Is the ground state in a magnetic field rotationally symmetric?

(a) A particle in the plane has H = −∇² − BL + B²r²/4 + v, with L its angular momentum, B = 4 and v = 2r⁴ + 2/r. Let E(m) be its lowest energy with L = m. Without a field the ground state has m = 0. Prove or refute that it still has.
(b) As in (a), with B = 10.

Bounds are rounded outwards (lower ones down, upper ones up). Differences and percentages come from the rounded numbers as printed.

(a) For ψ = rᵐe^(imθ)f(r) with m ≥ 0, f is a radial function in 2m + 2 dimensions with V = v + B²r²/4 − mB, and E(−m) = E(m) + 2mB.

For m = 1, V = 2r⁴ + 4r² − 4 + 2/r. The state f = e^(−a²r²/2) has ⟨rⁿ⁺²⟩/⟨rⁿ⟩ = (n + 4)/(2a²) and ⟨r⟩ = 3√π/(4a), and kinetic energy 2a². So ⟨H⟩ = 2a² + 12/a⁴ + 8/a² − 4 + √π·a, which has a minimum near a = 1.61, and a = 5/3 gives E(1) ≤ 50/9 + 972/625 + 72/25 − 4 + 5√π/3 < 8.95.

For m = 0, V = 2r⁴ + 4r² + 2/r. For real W(r), integrating ‖ψ′ + Wψ‖² by parts gives H = A†A + U, with A = d/dr + W and U = V + div W − W², where div W = W′ + W/r (it is enough to treat ψ that vanish near r = 0). As A†A ≥ 0, E(0) ≥ inf U, and a number lies under U if the difference can be written with no negative term. With W = br + a, U = 2r⁴ + (4 − b²)r² − 2abr + 2b − a² + (a + 2)/r, and inf U is largest near a = −1.46 and b = 3.58. For W = 7r/2 − 7/5,
  div W = 7 − 7/(5r) and W² = 49r²/4 − 49r/5 + 49/25
  U = 2r⁴ − 33r²/4 + 49r/5 + 126/25 + 3/(5r)
  r(U − 73/8) = 2r⁵ − 33r³/4 + 49r²/5 − 817r/200 + 3/5 = (r − 9/10)²[2r(r − 1/3)² + (74/15)(r − 3/8)² + 98r/1215 + 203/4320] + 173r³/24300 + 32r²/1125 ≥ 0
so E(0) ≥ 73/8 > 9.12.

So the claim is false. Uncertified, the levels for m = 0 to 3 are 9.374, 8.795, 9.873 and 11.595. The proved E(0) − E(1) ≥ 9.12 − 8.95 = 0.17 is 29% of the numerical difference.

(b) For m = 2, V = 2r⁴ + 25r² − 20 + 2/r. The state f = e^(−a²r²/2) has ⟨rⁿ⁺²⟩/⟨rⁿ⟩ = (n + 6)/(2a²) and ⟨r⟩ = 15√π/(16a), and kinetic energy 3a². So ⟨H⟩ = 3a² + 24/a⁴ + 75/a² − 20 + 3√π·a/4, which has a minimum near a = 2.25, and a = 7/3 gives E(2) ≤ 49/3 + 1944/2401 + 675/49 − 20 + 7√π/4 < 14.03.

For m = 0, V = 2r⁴ + 25r² + 2/r. With W = ar, U = 2r⁴ + (25 − a²)r² + 2a + 2/r, and inf U is largest near a = 4.18. For W = 4r,
  div W = 8 and W² = 16r²
  U = 2r⁴ + 9r² + 8 + 2/r
  r(U − 57/4) = 2r⁵ + 9r³ − 25r/4 + 2 = r(r − 1/2)²(2r² + 2r + 21/2) + 10(r − 71/160)² + 79/2560 ≥ 0
so E(0) ≥ 57/4 = 14.25.

So the claim is false. Uncertified, the levels for m = 0 to 4 are 17.057, 14.376, 13.911, 14.022 and 14.439. The proved E(0) − E(2) ≥ 14.25 − 14.03 = 0.22 is 7.0% of the numerical difference.